A sum of squares for an Anderson impurity model on a tree of six sites

The operator cᵢσ removes an electron of spin σ, with nᵢσ = c†ᵢσcᵢσ and nᵢ = nᵢ↑ + nᵢ↓. Summing over both spins, over all sites and over the bonds 1–2, 2–3, 3–4, 3–5, 5–6, H = −Σ t(c†ᵢσcⱼσ + h.c.) + Σ U nᵢ↑nᵢ↓ + Σ ε nᵢ. There are N particles. Enclose the lowest eigenvalue E₀ for
  (a) t = 3 on 1–2, 5–6 and 1 elsewhere; U = 6 on site 1 and 0 elsewhere; ε = −4 on site 1 and 0 elsewhere; N = 2
  (b) t = 2 on 1–2, 5–6 and 3 elsewhere; U = 8 on site 1 and 0 elsewhere; ε = −4 on site 1 and 0 elsewhere; N = 7

Bounds are rounded outwards (lower ones down, upper ones up). Unless stated otherwise, percentages come from the rounded numbers as printed.

(a) The aim is to write the energy as a constant plus squares A†A, whose means cannot be negative. H is unchanged by complex conjugation and ↑ ↔ ↓. Average the ground state over the group that these generate, and write ≃ between operators that then have equal means. Then H ≃ −8n₁↑ − 12c†₁↑c₂↑ − 4c†₂↑c₃↑ − 4c†₃↑c₄↑ − 4c†₃↑c₅↑ − 12c†₅↑c₆↑ + 6n₁↑n₁↓. Take
  A₁ = 6 − 5n₁↑ − 9n₁↓ − 2n₂↑ + 4n₂↓ + 7c†₁↓c₂↓ − 7c†₂↓c₁↓ (a G condition, as squares of one-body operators are called)
    A₁†A₁ = 36 − 35n₁↑ + 22n₁↓ − 20n₂↑ + 113n₂↓ + 90n₁↑n₁↓ + 20n₁↑n₂↑ − 40n₁↑n₂↓ + 36n₁↓n₂↑ − 170n₁↓n₂↓ − 16n₂↑n₂↓ − (91c†₁↓c₂↓ + h.c.) ≃ 36 − 13n₁↑ + 93n₂↑ − 182c†₁↑c₂↑ + 90n₁↑n₁↓ − 150n₁↑n₂↑ − 4n₁↑n₂↓ − 16n₂↑n₂↓
  A₂ = 6n₃↓ − 5c†₃↓c₅↓ (a G condition)
    A₂†A₂ = 36n₃↓ + 25n₅↓ − 25n₃↓n₅↓ − (30c†₃↓c₅↓ + h.c.) ≃ 36n₃↑ + 25n₅↑ − 60c†₃↑c₅↑ − 25n₃↑n₅↑
  A₃ = 2n₃↓ − c†₃↓c₂↓ (a G condition)
    A₃†A₃ = n₂↓ + 4n₃↓ − n₂↓n₃↓ − (2c†₂↓c₃↓ + h.c.) ≃ n₂↑ + 4n₃↑ − 4c†₂↑c₃↑ − n₂↑n₃↑
  A₄ = 6n₆↑ − 5c†₆↑c₅↑ (a G condition)
    A₄†A₄ = 25n₅↑ + 36n₆↑ − 25n₅↑n₆↑ − (30c†₅↑c₆↑ + h.c.) ≃ 25n₅↑ + 36n₆↑ − 60c†₅↑c₆↑ − 25n₅↑n₆↑
  A₅ = 5n₄↓ − 2c†₄↓c₃↓ (a G condition)
    A₅†A₅ = 4n₃↓ + 25n₄↓ − 4n₃↓n₄↓ − (10c†₃↓c₄↓ + h.c.) ≃ 4n₃↑ + 25n₄↑ − 20c†₃↑c₄↑ − 4n₃↑n₄↑
  (Σn − 2) ≃ −2 + 2n₁↑ + 2n₂↑ + 2n₃↑ + 2n₄↑ + 2n₅↑ + 2n₆↑, whose mean is 0
Let W = A₁†A₁ + A₂†A₂ + 15A₃†A₃ + 3A₄†A₄ + 3A₅†A₅ − 54(Σn − 2), and compare it with the energy term by term:
operator | coefficient in W | in 15H
c†₁↑c₂↑ | −182 | −180
c†₂↑c₃↑ | 15·(−4) = −60 | −60
c†₃↑c₄↑ | 3·(−20) = −60 | −60
c†₃↑c₅↑ | −60 | −60
c†₅↑c₆↑ | 3·(−60) = −180 | −180
n₁↑n₁↓ | 90 | 90
n₁↑ | −13 − 54·2 = −121 | −120
n₂↑ | 93 + 15 − 54·2 = 0 | 0
n₁↑n₂↑ | −150 | 0
n₁↑n₂↓ | −4 | 0
n₂↑n₂↓ | −16 | 0
n₃↑ | 36 + 15·4 + 3·4 − 54·2 = 0 | 0
n₅↑ | 25 + 3·25 − 54·2 = −8 | 0
n₃↑n₅↑ | −25 | 0
n₂↑n₃↑ | 15·(−1) = −15 | 0
n₆↑ | 3·36 − 54·2 = 0 | 0
n₅↑n₆↑ | 3·(−25) = −75 | 0
n₄↑ | 3·25 − 54·2 = −33 | 0
n₃↑n₄↑ | 3·(−4) = −12 | 0
1 | 36 − 54·(−2) = 144 | 0
So 15H ≃ W − 144 + n₁↑ + 33n₄↑ + 8n₅↑ + 2c†₁↑c₂↑ + 150n₁↑n₂↑ + 4n₁↑n₂↓ + 16n₂↑n₂↓ + 15n₂↑n₃↑ + 12n₃↑n₄↑ + 25n₃↑n₅↑ + 75n₅↑n₆↑. As ⟨W⟩ ≥ 0 and products of n's have means in [0, 1] and the other terms in [−½, ½], E₀ ≥ (−144 − 1)/15 = −29/3 ≥ −9.6667.

For an upper bound, take the product (unnormalized; a ket lists its sites' occupations 0, ↑, ↓ or 2, and its own creation operators stand in the order of those sites, ↑ before ↓):
  5|200⟩ + 6|↑↓0⟩ + 2|↑0↓⟩ − 6|↓↑0⟩ − 2|↓0↑⟩ + 4|020⟩ + |0↑↓⟩ − |0↓↑⟩ on sites 1, 2 and 3, with ⟨c†₁↑c₂↑⟩ = ⟨c†₁↓c₂↓⟩ = 56/123, ⟨c†₂↑c₃↑⟩ = ⟨c†₂↓c₃↓⟩ = 16/123, ⟨n₁↑n₁↓⟩ = 25/123, ⟨n₁↑⟩ = ⟨n₁↓⟩ = 65/123
  |0⟩ on site 4
  |00⟩ on sites 5 and 6
The blocks are created one after another. Between two of them, hopping has mean 0, and densities are independent. This gives −12·(56/123) − 4·(16/123) = −736/123 from the hopping, 6·(25/123) = 50/41 from the interaction and −8·(65/123) = −520/123 from the site terms. So ⟨H⟩ = −1106/123 ≤ −8.9918.

Hence −9.6667 ≤ E₀ ≤ −8.9918, a gap of 11% of the energy that the trial state gains by hopping (5.984). Numerically (uncertified) E₀ ≈ −9.1603, so the lower bound has 75% of the slack. Of the unrounded lower bound's slack in the ground state, in shares rounded to add up, the squares in turn hold 25%, 1%, 3%, under 1%, 1%, and the leftover terms 70%.

(b) Average as before. Then H ≃ −8n₁↑ − 8c†₁↑c₂↑ − 12c†₂↑c₃↑ − 12c†₃↑c₄↑ − 12c†₃↑c₅↑ − 8c†₅↑c₆↑ + 8n₁↑n₁↓. Take
  A₁ = 3c₂↑ − 5c₃↑ + 3c₄↑ + 3c₅↑
    A₁†A₁ = 9n₂↑ + 25n₃↑ + 9n₄↑ + 9n₅↑ − (15c†₂↑c₃↑ − 9c†₂↑c₄↑ − 9c†₂↑c₅↑ + 15c†₃↑c₄↑ + 15c†₃↑c₅↑ − 9c†₄↑c₅↑ + h.c.) ≃ 9n₂↑ + 25n₃↑ + 9n₄↑ + 9n₅↑ − 30c†₂↑c₃↑ + 18c†₂↑c₄↑ + 18c†₂↑c₅↑ − 30c†₃↑c₄↑ − 30c†₃↑c₅↑ + 18c†₄↑c₅↑
  A₂ = 3c†₂↑ + 5c†₃↑ + 3c†₄↑ + 3c†₅↑
    A₂†A₂ = 52 − 9n₂↑ − 25n₃↑ − 9n₄↑ − 9n₅↑ − (15c†₂↑c₃↑ + 9c†₂↑c₄↑ + 9c†₂↑c₅↑ + 15c†₃↑c₄↑ + 15c†₃↑c₅↑ + 9c†₄↑c₅↑ + h.c.) ≃ 52 − 9n₂↑ − 25n₃↑ − 9n₄↑ − 9n₅↑ − 30c†₂↑c₃↑ − 18c†₂↑c₄↑ − 18c†₂↑c₅↑ − 30c†₃↑c₄↑ − 30c†₃↑c₅↑ − 18c†₄↑c₅↑
  A₃ = 3c†₁↑ + 2c†₂↑ − 2n₁↓c†₁↑
    A₃†A₃ = 13 − 9n₁↑ − 8n₁↓ − 4n₂↑ + 8n₁↑n₁↓ − (6c†₁↑c₂↑ − 4n₁↓c†₁↑c₂↑ + h.c.) ≃ 13 − 17n₁↑ − 4n₂↑ − 12c†₁↑c₂↑ + 8n₁↑n₁↓ + 8n₁↑c†₁↓c₂↓
  A₄ = n₁↑ − 2c†₁↑c₂↑ + 2n₁↑n₁↓
    A₄†A₄ = n₁↑ + 4n₂↑ + 8n₁↑n₁↓ − 4n₁↑n₂↑ − (2c†₁↑c₂↑ + 4n₁↓c†₁↑c₂↑ + h.c.) ≃ n₁↑ + 4n₂↑ − 4c†₁↑c₂↑ + 8n₁↑n₁↓ − 4n₁↑n₂↑ − 8n₁↑c†₁↓c₂↓
Let W = 2A₁†A₁ + 2A₂†A₂ + 5A₃†A₃ + 5A₄†A₄:
operator | in W | in 10H
c†₁↑c₂↑ | 5·(−12) + 5·(−4) = −80 | −80
c†₂↑c₃↑ | 2·(−30) + 2·(−30) = −120 | −120
c†₃↑c₄↑ | 2·(−30) + 2·(−30) = −120 | −120
c†₃↑c₅↑ | 2·(−30) + 2·(−30) = −120 | −120
c†₅↑c₆↑ | 0 | −80
n₁↑n₁↓ | 5·8 + 5·8 = 80 | 80
n₁↑ | 5·(−17) + 5 = −80 | −80
n₂↑ | 2·9 + 2·(−9) + 5·(−4) + 5·4 = 0 | 0
c†₂↑c₄↑ | 2·18 + 2·(−18) = 0 | 0
c†₂↑c₅↑ | 2·18 + 2·(−18) = 0 | 0
n₃↑ | 2·25 + 2·(−25) = 0 | 0
n₄↑ | 2·9 + 2·(−9) = 0 | 0
c†₄↑c₅↑ | 2·18 + 2·(−18) = 0 | 0
n₅↑ | 2·9 + 2·(−9) = 0 | 0
n₁↑c†₁↓c₂↓ | 5·8 + 5·(−8) = 0 | 0
n₁↑n₂↑ | 5·(−4) = −20 | 0
1 | 2·52 + 5·13 = 169 | 0
So 10H ≃ W − 169 − 80c†₅↑c₆↑ + 20n₁↑n₂↑. Thus E₀ ≥ (−169 − 40)/10 = −209/10 = −20.9.

For an upper bound, take the product:
  |2↑↓↑⟩ − |2↑02⟩ − |20↑2⟩ + 2|↑220⟩ + 3|↑2↑↓⟩ − 3|↑2↓↑⟩ + 4|↑202⟩ − 2|↑↑2↓⟩ + 2|↑↑↓2⟩ + 2|↑↓2↑⟩ − 3|↑↓↑2⟩ + 2|↑022⟩ on sites 1, 2, 3 and 4, with ⟨c†₁↑c₂↑⟩ = 0, ⟨c†₁↓c₂↓⟩ = 5/33, ⟨c†₂↑c₃↑⟩ = 23/66, ⟨c†₂↓c₃↓⟩ = 10/33, ⟨c†₃↑c₄↑⟩ = 1/3, ⟨c†₃↓c₄↓⟩ = 25/66, ⟨n₁↑n₁↓⟩ = ⟨n₁↓⟩ = 1/22, ⟨n₁↑⟩ = 1
  |20⟩ + |↑↓⟩ − |↓↑⟩ + |02⟩ on sites 5 and 6, with ⟨c†₅↑c₆↑⟩ = ⟨c†₅↓c₆↓⟩ = 1/2
This gives −4·(5/33) − 6·(23/66) − 6·(10/33) − 6·(1/3) − 6·(25/66) − 8·(1/2) = −422/33 from the hopping, 8·(1/22) = 4/11 from the interaction and −4 − 4·(1/22) = −46/11 from the site terms. So ⟨H⟩ = −548/33 ≤ −16.6060.

Hence −20.9 ≤ E₀ ≤ −16.6060, a gap of 34% of the energy that the trial state gains by hopping (12.788). Numerically E₀ ≈ −18.7365, so the lower bound has 50% of the slack.